TM gap above band 1 of a hexagonal photonic crystal of round rods, with plane group p3

Light in the plane of an infinite crystal obeys −∇²E = (2πν)² εE, for the field perpendicular to the plane, where ν is 1 over the vacuum wavelength. The cell is spanned by two unit vectors 120° apart. With centres in fractional coordinates, ε = 12 in discs of radius 0.12 centred at (1/2, 0.45), (0.55, 0.05) and (0.95, 1/2); and ε = 1 elsewhere. Bound max ν₁(k) and min ν₂(k) over the Brillouin zone.

Bounds, including that on |k|, are rounded outwards (lower ones down, upper ones up). So are the percentages that bound gap/midgap, which come from the printed bounds on ν.

Wave vectors are listed in the reciprocal basis, so exp(2πi G·r) is periodic for integers G = (h, j), and |G|² = (4/3)[h² + hj + j²]. The discs fill f = 3×π×0.12²/(√3/2) ≈ 0.1567 of the cell. So ε has mean 2.724 and Fourier coefficients 11 × f F S, where F = 2J₁(x)/x at x = 2π|G| × radius, and S is the mean of exp(−2πi G·r) over the centres. These are the first few, with each entry calculated from unrounded values:

G | G² | x | F | S | coefficient
(1, 0) | 4/3 | 0.87 | 0.908 | −0.333 + 0.206i | −0.522 + 0.323i
(1, 1) | 4 | 1.51 | 0.741 | −0.270 + 0.196i | −0.345 + 0.250i
(2, 0) | 16/3 | 1.74 | 0.666 | 0.873 | 1.002
(1, 2) | 28/3 | 2.30 | 0.468 | −0.149 + 0.177i | −0.120 + 0.143i
(2, 1) | 28/3 | 2.30 | 0.468 | −0.391 − 0.569i | −0.315 − 0.459i
(3, 0) | 12 | 2.61 | 0.358 | −0.333 + 0.539i | −0.206 + 0.333i
(2, 2) | 16 | 3.02 | 0.221 | 0.642 + 0.075i | 0.245 + 0.028i

Write [g] for a function's matrix in the kept plane waves. Ritz's method, with [ε], gives upper bounds. By Cauchy–Schwarz, multiplication by a positive g is at least the operator that is [1/g]⁻¹ on those waves and 0 on the rest. Apply that to g = c − ε, with a constant c > 12. The omitted waves then decouple and see ε = c. So replacing [ε] by c − [1/g]⁻¹ gives lower bounds, so long as each omitted wave has |k + G|² ≥ cν².

For example, at k = (1/2, 0) keep the two waves with |k + G|² = 1/3, the next having 1. The better standing wave puts 0.1567 + 0.0558 of its square in the discs, so its Ritz value is ν² ≈ (1/3)/(0.2125×12 + 0.7875×1), and ν₁ ≤ 0.317. For ν = 0.238, c ≈ 17.65, and the replacement's larger eigenvalue is c − 1/(0.2125×0.17699 + 0.7875×0.060060) ≈ 5.872, at most |k|²/ν² ≈ 5.885. So ν₁ ≥ 0.238 there.

Symmetry and time reversal leave 1/6 of the zone, a triangle with corners Γ = (0, 0), K′ = (2/3, −1/3) and K = (1/3, 1/3). There |k| ≤ 0.6667, so c = (least omitted |G| − 0.6667)²/0.51², rounded down, serves up to ν = 0.51. Where a coarse search puts the edges:

waves | next G² | c | ν₁ at K′ | ν₂ at M = (1/2, 0) | time
13 | 16/3 | 10.3 | ≤ 0.335, no lower bound | ≤ 0.367, no lower bound | 4 ms
43 | 52/3 | 47 | [0.3195, 0.3252] | [0.3502, 0.3564] | 11 ms
121 | 48 | 150 | [0.3236, 0.3248] | [0.3545, 0.3557] | 53 ms
349 | 388/3 | 440 | [0.32443, 0.32465] | [0.35534, 0.35555] | 0.8 s

With 349 waves, the symmetry points and corners have:

k | vacuum ν² | ν₁ | ν₂
Γ | 0, 4/3 (×6) | [0.000, 0.001] | [0.477, 0.478]
M = (1/2, 0) | 1/3 (×2) | [0.298, 0.299] | [0.355, 0.356]
K′ | 4/9 (×3) | [0.324, 0.325] | [0.369, 0.371]

The quadratic form is convex in k. So on a triangle, the top Ritz value in the centre's lowest state is greatest at a corner, and bounds ν₁ from above. Five triangles give ν₁ ≤ 0.3616:

corners | its ν there
Γ, (1/3, −1/6), (1/6, 1/6) | 0.0159, 0.1990, 0.1990
(1/6, 1/6), (1/3, −1/6), (1/3, 1/12) | 0.1966, 0.1967, 0.2561
(1/6, 1/6), (1/3, 1/12), (1/4, 1/4) | 0.1992, 0.2534, 0.2839
(1/4, 1/4), (1/3, 1/12), K | 0.2823, 0.2598, 0.3512
(1/3, −1/6), K′, K | 0.2141, 0.3602, 0.3616

For ν₂, take the lower-bound form, replace it by its tangent in k at the centre, and add a large penalty, of rank one, on its own lowest state there. The least eigenvalue is then at most ν₂², and concave in k, so it's least at a corner. Five triangles give ν₂ ≥ 0.3244:

corners | its ν there
Γ, (1/3, −1/6), (1/6, 1/6) | 0.4715, 0.4225, 0.4225
(1/6, 1/6), (1/3, −1/6), (1/3, 1/12) | 0.4261, 0.4218, 0.3903
(1/6, 1/6), (1/3, 1/12), K | 0.4248, 0.3907, 0.3415
(1/3, −1/6), (1/2, 0), K | 0.4071, 0.3384, 0.3244
(1/3, −1/6), K′, (1/2, 0) | 0.4184, 0.3445, 0.3279

Now bisect the worst cell repeatedly, each half keeping its parent's bound if that is better.

triangles | max ν₁ ≤ | min ν₂ ≥ | gap/midgap ≥ | time
1 + 1 | 0.3774 | 0.2953 | not proved | 0.3 s
5 + 5 | 0.3616 | 0.3244 | not proved | 1.6 s
20 + 20 | 0.3279 | 0.3493 | 6.3% | 8.4 s
80 + 80 | 0.3247 | 0.3553 | 9.0% | 34 s
80 + 240 | 0.3247 | 0.3553 | 9.0% | 82 s

So 0.3247 < ν < 0.3553 has no TM mode. Conversely ν₁ ≥ 0.32443 at K′ and ν₂ ≤ 0.35555 at M = (1/2, 0), which encloses both edges and limits the ratio to 9.2%. Before rounding, the cutoff's uncertainty in those two levels makes up nearly all of the enclosures' combined width. The Ritz states of ν₁ at K and ν₂ at M = (1/2, 0) hold 86% and 76% of their electric energy where ε = 12.

TE modes fill this gap: band 1 runs from 0 at Γ to above 0.509 at K′.

With 151 waves and other sizes:

radius | max ν₁ | min ν₂
0.105 | [0.352, 0.355] | [0.382, 0.384]
0.115 | [0.332, 0.334] | [0.363, 0.365]
0.125 | [0.314, 0.317] | [0.345, 0.348]
0.135 | [0.299, 0.301] | [0.330, 0.332]

Raising ε anywhere lowers every frequency, so 0.334 < ν < 0.345 stays free of TM modes even if each radius errs independently by up to 0.005.